Ising model on the centred rectangular lattice, with J₁, J₃, J₄, J₅, J₆ and J₇

The infinite centred rectangular lattice consists of the integer points (x, y) with x + y even, with metric R² = x² + 2y². Each site has a spin σ = ±1, and H = Σ J σᵢσⱼ, counting each pair once, with couplings labelled by symmetry class.

class | R² | example | pairs per site
1 | 3 | (0,0) to (1,1) | 2
3 | 8 | (0,0) to (0,2) | 1
4 | 11 | (0,0) to (3,1) | 2
5 | 12 | (0,0) to (2,2) | 2
6 | 16 | (0,0) to (4,0) | 1
7 | 19 | (0,0) to (1,3) | 2

Bound the ground-state energy per site, E₀, for (J₁, J₃, J₄, J₅, J₆, J₇) = (8, −4, −1, 2, 3, 1), (4, 1, 2, 1, 1, −1), (−8, 1, −3, 1, 1, 4) and (4, 1, −2, 1, 1, 1).

With spatial averages C = ⟨σᵢσⱼ⟩, the energy per site is E = 2J₁C₁ + J₃C₃ + 2J₄C₄ + 2J₅C₅ + J₆C₆ + 2J₇C₇. An inequality that holds in every state of a small cluster can be averaged over all the cluster's symmetry images. That makes it a linear constraint on these moments in any configuration, periodic or not. Below, a, b, c, … are the values on a cluster's sites, in order, and brackets give the classes of their pairs. Each step adds a constraint that the last optimum violates, and minimizes E again. The steps were picked from a wider search, with the final certificate known.

For (8, −4, −1, 2, 3, 1), E = 16C₁ − 4C₃ − 2C₄ + 4C₅ + 3C₆ + 2C₇. Term by term, E ≥ −31 at the moments (C₁, C₃, C₄, C₅, C₆, C₇) = (−1, 1, 1, −1, −1, −1).
On the triangle a (−2,0), b (2,0), c (0,2) [ac, bc in class 5; ab in 6], ⟨(a+b+c)²⟩ = 3 + 4C₅ + 2C₆ ≥ 1, as the sum is odd, so L₁ = 1 + 2C₅ + C₆ ≥ 0. It was −2 at the last optimum; now linear programming gives E ≥ −27 at (−1, 1, 1, 0, −1, −1).
On the triangle a (1,−1), b (0,0), c (3,1) [ab in 1; bc in 4; ac in 5], (a+b−c)² ≥ 1 gives L₂ = 1 + C₁ − C₄ − C₅ ≥ 0. It was −1; now E ≥ −25 at (−1, 1, 1, −1, 1, −1).
On (0,−2), (2,0), (1,1) [bc in 1; ab in 5; ac in 7], (a+b+c)² ≥ 1 gives L₃ = 1 + C₁ + C₅ + C₇ ≥ 0. It was −2; now E ≥ −23 at (−1, 1, 0, 0, −1, 0).
On (0,−2), (0,0), (1,1) [bc in 1; ab in 3; ac in 7], (b+c−a)² ≥ 1 gives L₄ = 1 + C₁ − C₃ − C₇ ≥ 0. It was −1; now E ≥ −19 at (−1, 1, −1, 1, −1, −1).
On (0,0), (4,0), (1,1) [ac in 1; bc in 4; ab in 6], (a+b+c)² ≥ 1 gives L₅ = 1 + C₁ + C₄ + C₆ ≥ 0. It was −2; now E ≥ −17 at (−1, −1/3, 1/3, −1/3, −1/3, 1/3).
The certificate is E + 17 = L₁ + 4L₂ + 6L₃ + 4L₄ + 2L₅, in which no term is negative. From above, a search of periodic cells suggests σ = −1 only where x ≡ 0, 1, 3, 6 mod 8 (8-site cell). Per cell 12 of 16, 0 of 8, 4 of 16, 8 of 16, 8 of 8 and 12 of 16 pairs are antiparallel, and the moments are (−1/2, 1, 1/2, 0, −1, −1/2), so E₀ = −17.
Relative to the ordering energy (a uniformly random configuration’s energy minus this one’s), 17, the gap went 82%, 59%, 47%, 35%, 12%, 0, and dropping one constraint reopens it to 12% (L₁), 35% (L₂), 47% (L₃), 31% (L₄) or 12% (L₅). The simpler choice of σ = +1 only where x ≡ 0 mod 3 (3-site cell) has moments (−1/3, 1, 1, −1/3, −1/3, −1/3), so the certificate's nonzero term is L₅ = 4/3, and it lies 2·(4/3) = 8/3 above the lower bound.

For (4, 1, 2, 1, 1, −1), E = 8C₁ + C₃ + 4C₄ + 2C₅ + C₆ − 2C₇. With L₁ to L₅, E ≥ −16 at (−1, −1, −1, −1, 1, 1).
On the sites of L₂, (a+b+c)² ≥ 1 gives L₆ = 1 + C₁ + C₄ + C₅ ≥ 0. It was −2; now E ≥ −12 at (−1, −1, −1, 1, 1, 1).
On the sites of L₃, (b+c−a)² ≥ 1 gives L₇ = 1 + C₁ − C₅ − C₇ ≥ 0. It was −2; now E ≥ −28/3 at (−1, −1, 1/3, −1/3, −1/3, 1/3).
On (0,0), (1,1), (0,2) [ab, bc in 1; ac in 3], (a+b+c)² ≥ 1 gives L₈ = 1 + 2C₁ + C₃ ≥ 0. It was −2; now E ≥ −22/3 at (−1/3, −1/3, −1/3, −1/3, −1/3, 1).
On a (2,0), b (1,3), c (0,0), d (−1,3), e (−2,0) [ea in 6; ab, bc, cd, de in 7], one of a = b, b = c, c = d, d = e, e ≠ a must fail. Their failure rates obey 4(1 − C₇)/2 + (1 + C₆)/2 ≥ 1, or L₉ = 3 + C₆ − 4C₇ ≥ 0. It was −4/3; now E ≥ −50/7 at (−3/7, −1/7, −3/7, −1/7, −1/7, 5/7).
On a (0,−2), b (−2,0), c (0,0), d (2,0), e (−1,1), f (1,1) [be, ce, cf, df in 1; bc, cd, ef in a further class 2, with R² = 4; ac in 3; bf, de in 4; ab, ad in 5; bd in 6; ae, af in 7], ⟨(2b+2d+2e+2f−2a−c)²⟩ = 21 + 8C₁ + 4C₃ + 16C₄ − 16C₅ + 8C₆ − 16C₇ ≥ 1, so L₁₀ = 5 + 2C₁ + C₃ + 4C₄ − 4C₅ + 2C₆ − 4C₇ ≥ 0. It was −2/7; now E ≥ −78/11 at (−19/44, −3/22, −17/44, −2/11, −2/11, 31/44).
On (0,0), (1,1), (2,2) [ab, bc in 1; ac in 5], (a+b+c)² ≥ 1 gives L₁₁ = 1 + 2C₁ + C₅ ≥ 0. It was −1/22; now E ≥ −7 at (−1/2, 0, −1/2, 0, 0, 1/2).
On (−2,0), (0,0), (2,0) [ab, bc in 2; ac in 6], (a−b+c)² ≥ 1 gives 1 + C₆ − 2C₂ ≥ 0. On a (0,0), b (2,0), c (−1,1), d (3,1), e (1,3) [ac, bd in 1; ab in 2; ad, bc in 4; ce, de in 5; cd in 6; ae, be in 7], ⟨(a+b+c+d−e)²⟩ = 5 + 4C₁ + 4C₄ − 4C₅ + 2C₆ − 4C₇ + 2C₂ ≥ 1, so 2 + 2C₁ + 2C₄ − 2C₅ + C₆ − 2C₇ + C₂ ≥ 0. Adding these two with weights 1 and 2 cancels C₂ and leaves L₁₂ = 5 + 4C₁ + 4C₄ − 4C₅ + 3C₆ − 4C₇ ≥ 0. It was −1; now E ≥ −34/5 at (−2/5, −1/5, −2/5, −1/5, 1/5, 4/5).
The certificate is E + 34/5 = (2/5)L₄ + (14/5)L₆ + (7/5)L₈ + (1/10)L₉ + (2/5)L₁₁ + (3/10)L₁₂. Take σ = −1 only where 3x − y ≡ 0, 2, 6, 8, 14 mod 20 (10-site cell). Per cell 14 of 20, 6 of 10, 14 of 20, 12 of 20, 4 of 10 and 2 of 20 pairs are antiparallel, which matches the optimum, so E₀ = −34/5.
Relative to the ordering energy, 34/5, the gap went 135%, 76%, 37%, 7.8%, 5.0%, 4.3%, 2.9%, 0, and dropping one constraint reopens it to 27% (L₆), 18% (L₈), 1.3% (L₉), 1.3% (L₁₁) or 2.9% (L₁₂). Dropping just L₄ costs nothing. For general couplings the multipliers are (2J₁ − 2J₃ + 2J₄ − 4J₅ − 8J₆ − 4J₇)/5 on L₄, (J₃ + 9J₄ + 2J₅ − J₁ − 6J₆ − 3J₇)/5 on L₆, (2J₁ + 3J₃ + 2J₄ − 4J₅ − 8J₆ − 4J₇)/5 on L₈, (3J₃ + 6J₅ + 2J₆ − 3J₁ − 3J₄ − 9J₇)/20 on L₉, (2J₁ − 2J₃ − 8J₄ + 6J₅ + 12J₆ + 6J₇)/5 on L₁₁ and (J₁ − J₃ + J₄ − 2J₅ + 6J₆ + 3J₇)/20 on L₁₂. Varying J₅ alone, the proof holds for 2/3 ≤ J₅ ≤ 3/2. Below 2/3 the structure is beaten by σ = −1 only where x ≡ 0 mod 2 (2-site cell), with moments (−1, 1, −1, 1, 1, −1).

For (−8, 1, −3, 1, 1, 4), E = −16C₁ + C₃ − 6C₄ + 2C₅ + C₆ + 8C₇. With L₁ to L₁₂, E ≥ −32 at (1, −1, 1, −1, 1, −1).
On the sites of L₂, (a−b+c)² ≥ 1 gives L₁₃ = 1 − C₁ − C₄ + C₅ ≥ 0. It was −2; now E ≥ −30 at (1, −1, 1, 1, −1, −1).
On the sites of L₃, (a−b+c)² ≥ 1 gives L₁₄ = 1 − C₁ − C₅ + C₇ ≥ 0. It was −2; now E ≥ −20 at (1, −1, −1, −1, 1, −1).
On the sites of L₁₁, (a−b+c)² ≥ 1 gives L₁₅ = 1 − 2C₁ + C₅ ≥ 0. It was −2; now E ≥ −52/3 at (1/3, −1, 1/3, −1/3, −1/3, −1).
On the sites of L₈, (a−b+c)² ≥ 1 gives L₁₆ = 1 − 2C₁ + C₃ ≥ 0. It was −2/3; now E ≥ −50/3 at (1/3, −1/3, 1/3, −1/3, −1/3, −1).
On a (2,0), b (−2,0), c (−1,3), d (0,0), e (1,3) [ab in 6; bc, cd, de, ea in 7], one of a ≠ b, b ≠ c, c ≠ d, d ≠ e, e ≠ a must fail. Their failure rates obey (1 + C₆)/2 + 4(1 + C₇)/2 ≥ 1, or L₁₇ = 3 + C₆ + 4C₇ ≥ 0. It was −4/3; now E ≥ −16 at (1/2, 0, 1/2, 0, −1, −1/2).
On the sites of L₅, (a+b−c)² ≥ 1 gives L₁₈ = 1 − C₁ − C₄ + C₆ ≥ 0. It was −1; now E ≥ −110/7 at (3/7, −1/7, 3/7, −1/7, −1/7, −5/7).
On the sites of L₁₀, ⟨(2a−2b+c−2d+2e+2f)²⟩ = 21 − 8C₁ + 4C₃ − 16C₄ − 16C₅ + 8C₆ + 16C₇ ≥ 1, so L₁₉ = 5 − 2C₁ + C₃ − 4C₄ − 4C₅ + 2C₆ + 4C₇ ≥ 0. It was −2/7; now E ≥ −47/3 at (5/12, −1/6, 5/12, −1/6, 0, −3/4).
On a (−2,0), b (0,0), c (2,0), d (−1,1), e (1,1), f (0,2), add these lines, whose means follow the arrows:
  −2(ad + ce + df + ef) → −8C₁
  −2(ae + cd) → −4C₄
  2(af + cf) → 4C₅
  3ac → 3C₆
  2de − (ab + bc) → 0, in class 2
Over 2⁶ states the least sum is −5, so L₂₀ = 5 − 8C₁ − 4C₄ + 4C₅ + 3C₆ ≥ 0. It was −2/3; now E ≥ −78/5 at (2/5, −1/5, 2/5, −1/5, 1/5, −4/5).
The certificate is E + 78/5 = (28/5)L₁₃ + (26/5)L₁₄ + (6/5)L₁₅ + L₁₆ + (7/10)L₁₇ + (1/10)L₂₀. Take σ = −1 only where x − 3y ≡ 0, 2, 4, 6, 8 mod 20 (10-site cell). Per cell 6 of 20, 6 of 10, 6 of 20, 12 of 20, 4 of 10 and 18 of 20 pairs are antiparallel, which matches the optimum, so E₀ = −78/5.
Relative to the ordering energy, 78/5, the gap went 105%, 92%, 28%, 11%, 6.8%, 2.6%, 0.73%, 0.43%, 0, and dropping one constraint reopens it to 20% (L₁₃), 17% (L₁₄), 15% (L₁₅), 4.5% (L₁₆), 4.0% (L₁₇) or 0.43% (L₂₀). For general couplings the multipliers are (J₁ + J₃ − 9J₄ + 2J₅ − 6J₆ + 3J₇)/5 on L₁₃, (J₇ − 3J₁ − 3J₃ − 3J₄ − 6J₅ − 2J₆)/5 on L₁₄, (7J₄ + 4J₅ + J₇ − 3J₁ − 3J₃ − 2J₆)/5 on L₁₅, J₃ on L₁₆, (3J₁ + 3J₃ + 3J₄ + 6J₅ + 2J₆ + 9J₇)/20 on L₁₇ and (6J₆ − J₁ − J₃ − J₄ − 2J₅ − 3J₇)/20 on L₂₀. Varying J₃ alone, the proof holds for 0 ≤ J₃ ≤ 3. Above 3 the structure is beaten by σ = −1 only where y ≡ 0, 1, 2 mod 6 (6-site cell), with moments (1/3, −1/3, 1/3, −1/3, 1, −1).

For (4, 1, −2, 1, 1, 1), E = 8C₁ + C₃ − 4C₄ + 2C₅ + C₆ + 2C₇. With L₁ to L₂₀, E ≥ −26/3 at (−1/3, −1/3, 1, −1/3, −1/3, −1/3).
On (0,0), (3,1), (0,2) [ac in 3; ab, bc in 4], (a−b+c)² ≥ 1 gives L₂₁ = 1 + C₃ − 2C₄ ≥ 0. It was −4/3; now E ≥ −8 at (−1/2, 0, 1/2, 0, −1, −1/2).
On a (1,−1), b (0,0), c (2,0), d (1,1), e (3,1), f (0,2) [ab, ac, bd, cd, ce, df in 1; bc, de in 2; ad, bf in 3; be, ef in 4; ae, cf in 5; af in 7], ⟨(a+b+c+d−e+2f)²⟩ = 9 + 10C₁ + 6C₃ − 6C₄ + 2C₅ + 4C₇ ≥ 1, so L₂₂ = 4 + 5C₁ + 3C₃ − 3C₄ + C₅ + 2C₇ ≥ 0. It was −1; now E ≥ −54/7 at (−3/7, 3/7, 5/7, −1/7, −5/7, −3/7).
On a (0,0), b (2,0), c (1,1), d (−2,2), e (1,3) [ac, bc in 1; ab in 2; ce in 3; cd, de in 4; ad in 5; ae, be in 7; bd in a further class 8, with R² = 24], ⟨(a+b+c−d+e)²⟩ = 5 + 4C₁ + 2C₃ − 4C₄ − 2C₅ + 4C₇ + 2C₂ − 2C₈ ≥ 1, so 2 + 2C₁ + C₃ − 2C₄ − C₅ + 2C₇ + C₂ − C₈ ≥ 0. On a (3,−1), b (0,0), c (2,0), d (3,1), e (0,2) [ac, cd in 1; bc in 2; ad, be in 3; ab, bd, de in 4; ce in 5; ae in a further class 9, with R² = 27], ⟨(a−b+c+d−e)²⟩ = 5 + 4C₁ + 4C₃ − 6C₄ − 2C₅ − 2C₂ − 2C₉ ≥ 1, so 2 + 2C₁ + 2C₃ − 3C₄ − C₅ − C₂ − C₉ ≥ 0. On a (0,0), b (4,0), c (3,1), d (0,2), e (1,3) [bc, de in 1; ad in 3; ac, cd in 4; ce in 5; ab in 6; ae in 7; bd in 8; be in 9], ⟨(a+b−c+d+e)²⟩ = 5 + 2C₃ − 4C₄ − 2C₅ + 2C₆ + 2C₇ + 2C₈ + 2C₉ ≥ 1, so 2 + C₃ − 2C₄ − C₅ + C₆ + C₇ + C₈ + C₉ ≥ 0. Adding these three cancels C₂, C₈ and C₉ and leaves L₂₃ = 6 + 4C₁ + 4C₃ − 7C₄ − 3C₅ + C₆ + 3C₇ ≥ 0. It was −4/7; now E ≥ −38/5 at (−2/5, 3/5, 4/5, −1/5, −3/5, −2/5).
The certificate is E + 38/5 = (4/5)L₁ + (11/5)L₂ + (7/5)L₃ + (9/5)L₁₁ + (1/5)L₂₁ + (1/5)L₂₃. Take σ = −1 only where x − 3y ≡ 0, 2, 6, 8, 14 mod 20 (10-site cell). Per cell 14 of 20, 2 of 10, 2 of 20, 12 of 20, 8 of 10 and 14 of 20 pairs are antiparallel, which matches the optimum, so E₀ = −38/5.
Relative to the ordering energy, 38/5, the gap went 14%, 5.3%, 1.5%, 0, and dropping one constraint reopens it to 5.3% (L₂), 5.3% (L₃), 9.0% (L₁₁), 0.88% (L₂₁) or 1.5% (L₂₃). Dropping just L₁ costs nothing. As C₁ = −2/5 − (1/20)L₁ + (1/20)L₂ − (3/20)L₃ + (9/20)L₁₁ − (1/5)L₂₁ + (1/20)L₂₃, any configuration within ε of E₀ has −2/5 − ε ≤ C₁ ≤ −2/5 + (1/4)ε.

The searches whose results were kept took 0.2 s, with candidate clusters and inequalities already listed.